A spin glass with local fields on the diamond lattice, repeating every 24 sites

The infinite diamond lattice has sites (0,0,0), (1,1,1), repeated with periods (2,2,0), (2,0,2) and (0,2,2), with metric R² = x² + y² + z². Spins σ = ±1 have H = −Σ J σσ′ − Σ η σ, with bonds on the pairs at R² = 3. The couplings have periods (6,6,0), (4,0,4) and (0,4,4). A cell's sites are a (0,0,0), b (2,2,0), c (4,4,0), d (1,1,1), e (3,3,1), f (5,5,1), g (2,0,2), h (0,2,2), i (4,2,2), j (2,4,2), k (6,4,2), l (4,6,2), m (3,1,3), n (1,3,3), o (5,3,3), p (3,5,3), q (7,5,3), r (5,7,3), s (2,2,4), t (4,4,4), u (6,6,4), v (3,3,5), w (5,5,5), x (7,7,5). Two letters name a bond, which may cross into the next cell. Unless listed, J = 1 and η = 0.

Sample 1: J = −1 on dg, gm, hv, qu, ru, sv, sx; η = −1 on b; η = 1 on d, n, x; η = −2 on m, p; η = 2 on t.
Sample 2: J = −1 on am, an, be, bo, cf, gq, jw, ms; η = −1 on g, i, u, x; η = 1 on e, n, o, v; η = 2 on b, h, t.
Sample 3: J = −1 on bd, be, hv, jw, sv; η = −1 on w; η = 1 on b, q; η = −2 on a, e, v; η = 2 on d, l, o, p.
Sample 4: J = −1 on an, ce, hr, im, jw, ko, sv, uw; η = −1 on b, j, p, t, x; η = 1 on e, w; η = −2 on c, d, k, l; η = 2 on g.

Bound each sample's ground-state energy per cell, E₀, over all configurations of the infinite lattice.

Per cell, E = −S + 2W, where S is the sum of the strengths |J| and |η|, and W is that sum over the broken (positive) terms. A loop with a negative product of J, or a path [a…b] with a negative product of J and its two end fields, must break one of these terms. If such loops and paths are weighted so that those through each term add to at most its strength, their total weight is at most W. Those tried here repeat no letter, paths have at most 6 terms, and loops must close in the infinite lattice.

Sample 1 has S = 58. Its shortest candidates have 3 terms ([bd], [pt]), and the best weights give W ≥ 2. Breaking bd, pt in every cell would pay for these, but gives [bot] no break. Allowing up to 4, 5, 6 terms (12, 26, 105 candidates) gives 5, 5, 9.
The certificate puts weight 1 on [bd], [pt], [msn], [miot], adgqkf, cflxuq, ceiwur, hnjwtv, [pbokx]. So E₀ ≥ −58 + 2·9 = −40.
Setting σ = +1 only on g, t, u, v, x breaks gq, kx, lx, ot, pt, tw, uw, d, n (a single letter is a field), so W = 9 and E₀ = −40. The shortest loops and paths proved 22% of W. A ground state can break terms with spare strength only at zero density, and here these are am, an, be, dh, ej, gm, gv, hr, jp, lp, lr, sv, sx.

Sample 2 has S = 62. Its shortest candidates have 3 terms ([be], [bo], [ei], [gv], [io]), and the best weights give W ≥ 3. Breaking gv, e, o in every cell would pay for these, but gives [bot] no break. Allowing up to 4, 5, 6 terms (18, 71, 220 candidates) gives 6, 7, 11.
The certificate puts weight 1 on [be], [bo], [iwt]; 1/2 on [gdh], [hru], [nsx], [hdan], adbpjn, cfkxur, cqgvhr, cejwuq, ceiokf, eimsnj, gqkxsv, imsvto, jplxuw, [gdbpt], [tokqu], [vtplx]. So E₀ ≥ −62 + 2·11 = −40.
Setting σ = −1 only on g, m breaks an, be, bo, cf, dg, gv, im, jw, i, u, x, so W = 11 and E₀ = −40. The shortest loops and paths proved 27% of W. Strength is spare on af, am, fl, gm, hn, hv, lr, h, v.

Sample 3 has S = 65. Its shortest candidates have 3 terms ([ad], [bd]), and the best weights give W ≥ 2. Breaking ad, bd in every cell would pay for these, but gives [afl] no break. Allowing up to 4, 5, 6 terms (18, 54, 174 candidates) gives 8, 17/2, 10.
The certificate puts weight 1 on [ad], [bd], [afl], [ejp], [eio], [otv], [ptw], [qgv], amiwjn, becrlp. So E₀ ≥ −65 + 2·10 = −45.
Setting σ = −1 only on v breaks bd, be, gv, jw, tv, a, e, w, so W = 10 and E₀ = −45. The shortest loops and paths proved 20% of W. Strength is spare on bo, cf, cq, dg, dh, fk, gm, hn, hr, hv, ko, kq, kx, lx, ms, ns, qu, ru, sv, sx, uw, ux, l.

Sample 4 has S = 65. Its shortest candidates have 3 terms ([be], [dg], [ej], [tw]), and the best weights give W ≥ 3. Breaking dg, tw, e in every cell would pay for these, but gives [bec] no break. Allowing up to 4, 5, 6 terms (18, 63, 227 candidates) gives 6, 8, 10.
The certificate puts weight 1 on [be], [dg], [gqk], [cejp], [dbok], [toiw], adhvsm, afkxsn, lptwur, [crhnj]. So E₀ ≥ −65 + 2·10 = −45.
Setting σ = +1 only on e, i, w breaks an, be, ej, hr, io, ko, sv, tw, g, so W = 10 and E₀ = −45. The shortest loops and paths proved 30% of W. Strength is spare on bp, cf, cq, ei, fl, gm, gv, im, jw, lx, qu, tv, ux, l, x.

All this took 1 s.